A two-dimensional exciton with Rashba coupling in both bands

In effective atomic units, H = ½p² + 1.5(σ_xp_y − σ_yp_x) + 0.4(τ_xp_y − τ_yp_x) − 1/r describes the relative motion at zero total momentum, with Pauli matrices σ and τ for the two carriers and no exchange. Enclose E, the lowest level with J_z = L_z + (σ_z + τ_z)/2 = 2, in the 2D continuum.

Bounds are rounded outwards (lower ones down, upper ones up), and each ε up to which W ≥ 0 is proved is rounded down. Gaps and percentages come from the printed numbers.

Without the attraction, H₀ has the lowest band ½p² − √((1.9p_y)² + (1.9p_x)²). Its minimum is at |p| = 1.9, where the energy is E₀ = −1.9²/2 = −1.805.

Absorbing the coupling into a matrix gauge field costs at most (3.61 + 3.61)/2, so the diamagnetic inequality gives E ≥ −2 − 3.61 = −5.61. Giving 0.125p² to the attraction puts its lowest level in this sector, n = 3/2, at −(2/9)/0.25. Then the band of H₀ − 0.125p² starts at −1.9²/1.5 = −361/150. Together, E ≥ −3.2956. From above, the trial function r e^(−λr) with n, m, spin = 3/2, 1, ↑↑ has ⟨H⟩ = 0.5λ² − (2/3)λ, and λ = 0.67 gives E ≤ −0.2222.

To prove E ≥ ε, show that H − ε has no negative eigenvalue. For a share t of the kinetic energy, write H − ε = [t(p² + λ²)/2 − 1/r] + W. The bracket is diagonal in the Sturmians, which are Coulomb functions with the common exponent λ and ⟨1/r⟩ = 1. Its entries are tλn − 1, with n = radial nodes + |m| + ½, so only the first few are negative. If W ≥ 0, then W ≥ WP(PWP)⁻¹PW for any projector P (Aronszajn), and with P on a few Sturmians that leaves a finite matrix. For one function φ, with w = ⟨s, Wφ⟩ on each Sturmian s, the determinant changes sign, so that one negative eigenvalue is lifted, if ⟨φ, Wφ⟩ + Σw²/(tλn − 1) < 0. Sturmians left out of a table have w = 0.

Take t = 0.2, λ = 2.5 and ε = −2.89. Then the band of H₀ − 0.1p² starts at −1.9²/1.6 = −2.25625. That is at least ε + tλ²/2 = −2.265, so W ≥ 0. For the single Sturmian φ with n, m, spin = 3/2, 1, ↑↑,
  Wφ = [3/r − 0.235 + 1.5(σ_xp_y − σ_yp_x) + 0.4(τ_xp_y − τ_yp_x)]φ.
The table has each operator's element between s and φ at λ = 1. By scaling, w is their sum with the weights −0.235/2.5 = −0.094, 1.5 and 0.4, plus 3 for s = φ.
s (n, m, spin) | overlap | σ_xp_y − σ_yp_x | τ_xp_y − τ_yp_x | w | tλn − 1 | w²/(tλn − 1)
3/2, 1, ↑↑ | 3/2 | 0 | 0 | 2.859 | −0.25 | −32.70
5/2, 1, ↑↑ | −√3/2 | 0 | 0 | 0.08141 | 0.25 | 0.027
5/2, 2, ↑↓ | 0 | 0 | √3 | 0.6928 | 0.25 | 1.920
5/2, 2, ↓↑ | 0 | √3 | 0 | 2.598 | 0.25 | 27.00
The last column and ⟨φ, Wφ⟩ = 2.859 add up to −0.89 < 0. That lifts the bracket's only negative entry, so E ≥ −2.89.

Now P takes all Sturmians with n ≤ N. The upper bound is Rayleigh–Ritz's in the same shells, with its own λ, and both are checked in interval arithmetic.
N | functions | λ | t | lower | upper | gap/binding | seconds, given λ
3/2 | 1 | 2.4 | 0.21 | −2.89 | −0.2 | 3.6 | 0.008
5/2 | 4 | 2.3 | 0.181 | −2.69 | −1.85 | 1.1 | 0.008
7/2 | 8 | 2.3 | 0.167 | −2.616 | −2.43 | 0.25 | 0.009
11/2 | 16 | 2.3 | 0.158 | −2.563 | −2.537 | 0.035 | 0.009
15/2 | 24 | 2.3 | 0.156 | −2.5542 | −2.5506 | 0.0048 | 0.01
21/2 | 36 | 2.3 | 0.156 | −2.552785 | −2.552634 | 2.0e-4 | 0.01
29/2 | 52 | 2.3 | 0.156 | −2.55272894 | −2.5527270 | 2.6e-6 | 0.01
41/2 | 76 | 2.3 | 0.15 | −2.5527282435 | −2.5527282408 | 3.6e-9 | 0.01
The binding energy obeys 0.7477282408 ≤ E₀ − E ≤ 0.7477282435, and relative gaps use its lower end. The earlier lower bounds fall short of the best upper one by 409% (diamagnetic inequality), 99.4% (shared kinetic energy) and 45% (one-function projection).

Perturbation theory from −2/9 adds −4.82 (|m| = 2) at second order. Its total, −5.04, is below the best lower bound by 333% of the binding energy.

At N = 21/2 and λ = 2.3, a small t leaves more Sturmians with tλn < 1, and a large t makes W ≥ 0 fail sooner:
t | 1/(tλ) | W ≥ 0 is proved up to ε = | lower
0.02 | 21.7 | −1.8948 | none found
0.04 | 10.9 | −1.9861 | −2.647
0.09 | 4.83 | −2.2216 | −2.55315
0.156 | 2.79 | −2.5513 | −2.552785
0.31 | 1.40 | −3.4359 | −3.437

The best Ritz function's moments (uncertified), with the first trial's in brackets, are ⟨1/r⟩ ≈ 0.963 (0.447), ⟨r⟩ ≈ 1.29 (2.99), ⟨σ_xp_y − σ_yp_x⟩ ≈ −2.19 (0), ⟨τ_xp_y − τ_yp_x⟩ ≈ −2.15 (0), ⟨σ_z⟩ ≈ 0.0574 (1.00) and ⟨σ·τ⟩ ≈ 0.989 (1.00). The weights of abs(m) = 1, 2 and 3 are 0.3202, 0.4866 and 0.1932.

Other levels, bounded the same way:
sector | level | lower | upper | level − E ≥ | ≤
J_z = 0, even mirror parity | 1 | −4.77745 | −4.77744 | −2.22473 | −2.22471
J_z = 0, odd mirror parity | 1 | −3.05007 | −3.05004 | −0.49735 | −0.49731
J_z = 1 | 1 | −4.19482 | −4.19481 | −1.64210 | −1.64208

The sector's lowest level of H + g(σ_xp_y − σ_yp_x) is concave in g, and its slope is the mean ⟨σ_xp_y − σ_yp_x⟩. So the chords between lower bounds at ±g and E ≤ −2.5527282408 enclose that mean.
g | lower at g | lower at −g | mean ≥ | ≤
0.4 | −3.5059430284 | −1.7546868492 | −2.39 | −1.99
0.04 | −2.6410590504 | −2.4659490530 | −2.209 | −2.169
0.005 | −2.5636847302 | −2.5417960007 | −2.1913 | −2.1864